Handy–Bessis bounds for the potential 2.5x⁴ + x on 0 < x < 3

A particle is held in 0 < x < 3 by hard walls, where ψ = 0. It has H = ½p² + V, with V = 2.5x⁴ + x and ħ = m = 1. Bound the lowest level, E₀.

Bounds, including derived ones, are rounded outwards (lower ones down, upper ones up). Widths and widening factors come from the printed numbers.

The lowest state has no node, so μₜ = ∫xᵗψ dx are the moments of a positive measure. For a test function h, (H − E)h = R with
  R = −0.5h″ + (2.5x⁴ + x − E)h.
At E = E₀, ∫Rψ dx = −σ₋h(0) − σ₊h(3), where σ₋ = 0.5|ψ′| at x = 0 and σ₊ = 0.5|ψ′| at x = 3. Taking h = xᵗ gives
  2.5μₜ₊₄ + μₜ₊₁ − Eμₜ − 0.5t(t − 1)μₜ₋₂ + σ₋δₜ₀ + σ₊·3ᵗ = 0
With μ₀ = 1, in terms of E, μ₁, μ₂, μ₃, μ₄ and μ₅,
  σ₊ = (2Eμ₁ − 2μ₂ − 5μ₅)/6
  σ₋ = (6E − 6μ₁ − 2Eμ₁ + 2μ₂ − 15μ₄ + 5μ₅)/6
  μ₆ = 0.4 − 1.2Eμ₁ + 1.2μ₂ + 0.4Eμ₂ − 0.4μ₃ + 3μ₅
  μ₇ = 1.2μ₁ − 3.6Eμ₁ + 3.6μ₂ + 0.4Eμ₃ − 0.4μ₄ + 9μ₅

Their Hankel matrix must be positive, also when weighted by 3x − x². For instance,
  μ₄μ₆ − μ₅² = 0.4μ₄ − 1.2Eμ₁μ₄ + 1.2μ₂μ₄ + 0.4Eμ₂μ₄ − 0.4μ₃μ₄ + 3μ₄μ₅ − μ₅² ≥ 0
Where that fails, some h has R > 0 and is not negative at a wall, which the integral above forbids at E₀. At E = 1.2,
  h = −x² + 3.3x + 0.1
  h″ = −2
  R = −2.5x⁶ + 8.25x⁵ + 0.25x⁴ − x³ + 4.5x² − 3.86x + 0.88
R is positive for 0 < x < 3, with minimum 0.071 at x ≈ 0.385. As h > 0 too, the local energy E + R/h exceeds E, and E₀ > 1.2 (Barta).
At E = 3.86,
  h = x⁸ + 30x⁷ − 210x⁶ + 450x⁵ − 273x⁴ − 117x³ − 41x² + 210.8x + 0.1
  h″ = 56x⁶ + 1260x⁵ − 6300x⁴ + 9000x³ − 3276x² − 702x − 82
  R = 2.5x¹² + 75x¹¹ − 525x¹⁰ + 1126x⁹ − 656.36x⁸ − 618.3x⁷ + 1130.1x⁶ − 2113x⁵ + 4087.03x⁴ − 4089.38x³ + 2007.06x² − 462.588x + 40.614
R is positive for 0 < x < 3, with minimum 0.089 at x ≈ 0.693. Also h > 0, so E₀ > 3.86.
At E = 4.2,
  h = x⁶ + 40x⁵ − 200x⁴ + 290x³ − 71x² − 81x + 0.1
  h″ = 30x⁴ + 800x³ − 2400x² + 1740x − 142
  R = 2.5x¹⁰ + 100x⁹ − 500x⁸ + 726x⁷ − 141.7x⁶ − 570.5x⁵ + 1115.25x⁴ − 1689x³ + 1417.2x² − 529.7x + 70.58
R is positive for 0 < x < 3, with minimum 0.16 at x ≈ 0.366. Here h(0) = 0.1 and h(3) = 1197.1, and h changes sign at x ≈ 0.00123 and 1.49. Kept only where h < 0, so that hR < 0, the test function is a trial state of energy below E, so E₀ < 4.2.
At E = 4,
  h = x⁸ − 100x⁷ + 630x⁶ − 1240x⁵ + 400x⁴ + 910x³ − 17.6x² − 764.7x + 0.02
  h″ = 56x⁶ − 4200x⁵ + 18900x⁴ − 24800x³ + 4800x² + 5460x − 35.2
  R = 2.5x¹² − 250x¹¹ + 1575x¹⁰ − 3099x⁹ + 896x⁸ + 3305x⁷ − 3832x⁶ + 5548.25x⁵ − 10139.95x⁴ + 8742.4x³ − 3094.3x² + 328.82x + 17.52
R is positive for 0 < x < 3, with minimum 0.11 at x ≈ 0.377. Here h(0) = 0.02 and h(3) = 328.52, and h changes sign at x ≈ 2.62×10⁻⁵ and 1.57, so E₀ < 4.
The table has the best bounds found as more moments are used, each with an exactly checked h. Diagonalization guides the search for E. The interval's width is relative to the first excitation energy, E₁ − E₀ ≈ 6.89.

moments up to | matrix size | E₀ | width | seconds
x⁴ | 3 | ≥ −0.1 | — | 0.02
x⁶ | 4 | ≥ 1.4 | — | 0.03
x⁸ | 5 | [3.3, 32.2] | 4.2 | 0.06
x¹⁰ | 6 | [3.57, 4.12] | 0.080 | 0.04
x¹² | 7 | [3.878, 3.99] | 0.016 | 0.04
x¹⁴ | 8 | [3.900, 3.922] | 0.0032 | 0.05
x¹⁶ | 9 | [3.9122, 3.9160] | 5.5×10⁻⁴ | 0.09
x²⁰ | 11 | [3.913621, 3.91373] | 1.6×10⁻⁵ | 0.1
x²⁴ | 13 | [3.9136639, 3.9136667] | 4.1×10⁻⁷ | 0.2
x²⁸ | 15 | [3.91366515, 3.91366522] | 1.0×10⁻⁸ | 0.3

With moments up to x¹⁰: without the matrix weighted by 3x − x², only E₀ ≥ 0.6 is found. Leaving out the sign of σ₋ and σ₊ widens the interval to [3.57, 4.27], by a factor of 1.3.

E₀ is concave in the coefficient of x⁴ in V, with slope ⟨x⁴⟩. The same method gives E₀ ≥ 3.7917863 at 2.2 and E₀ ≥ 4.0268369 at 2.8. The chords to E₀ ≤ 3.91366522 at 2.5 put ⟨x⁴⟩ in [0.377, 0.407], and diagonalization gives 0.391.

Let E* be the lowest level for V = 1.25x⁴ + x. With test functions h,
  R = −0.5h″ + (1.25x⁴ + x − E)h
  1.25μₜ₊₄ + μₜ₊₁ − Eμₜ − 0.5t(t − 1)μₜ₋₂ + σ₋δₜ₀ + σ₊·3ᵗ = 0
  σ₊ = (4Eμ₁ − 4μ₂ − 5μ₅)/12
  σ₋ = (12E − 12μ₁ − 4Eμ₁ + 4μ₂ − 15μ₄ + 5μ₅)/12
  μ₆ = 0.8 − 2.4Eμ₁ + 2.4μ₂ + 0.8Eμ₂ − 0.8μ₃ + 3μ₅
At E = 3,
  h = −x⁶ − 100x⁵ + 600x⁴ − 920x³ − 60x² + 716x + 3
  h″ = −30x⁴ − 2000x³ + 7200x² − 5520x − 120
  R = −1.25x¹⁰ − 125x⁹ + 750x⁸ − 1151x⁷ − 172x⁶ + 1795x⁵ − 2701.25x⁴ + 3700x³ − 2704x² + 615x + 51
R is positive for 0 < x < 3, with minimum 1.7 at x ≈ 0.682. Also h > 0, so E* > 3.
At E = 3.5,
  h = x⁶ + 60x⁵ − 320x⁴ + 500x³ − 118x² − 188.4x + 0.1
  h″ = 30x⁴ + 1200x³ − 3840x² + 3000x − 236
  R = 1.25x¹⁰ + 75x⁹ − 400x⁸ + 626x⁷ − 91x⁶ − 765.5x⁵ + 1605.125x⁴ − 2468x³ + 2144.6x² − 840.5x + 117.65
R is positive for 0 < x < 3, with minimum 0.20 at x ≈ 0.383. Here h(0) = 0.1 and h(3) = 1261.9, and h changes sign at x ≈ 5.31×10⁻⁴ and 1.73, so E* < 3.5.
Moments up to x²⁸ put E* in [3.32026757, 3.32026761], and E* − E₀ in [−0.59339765, −0.59339754].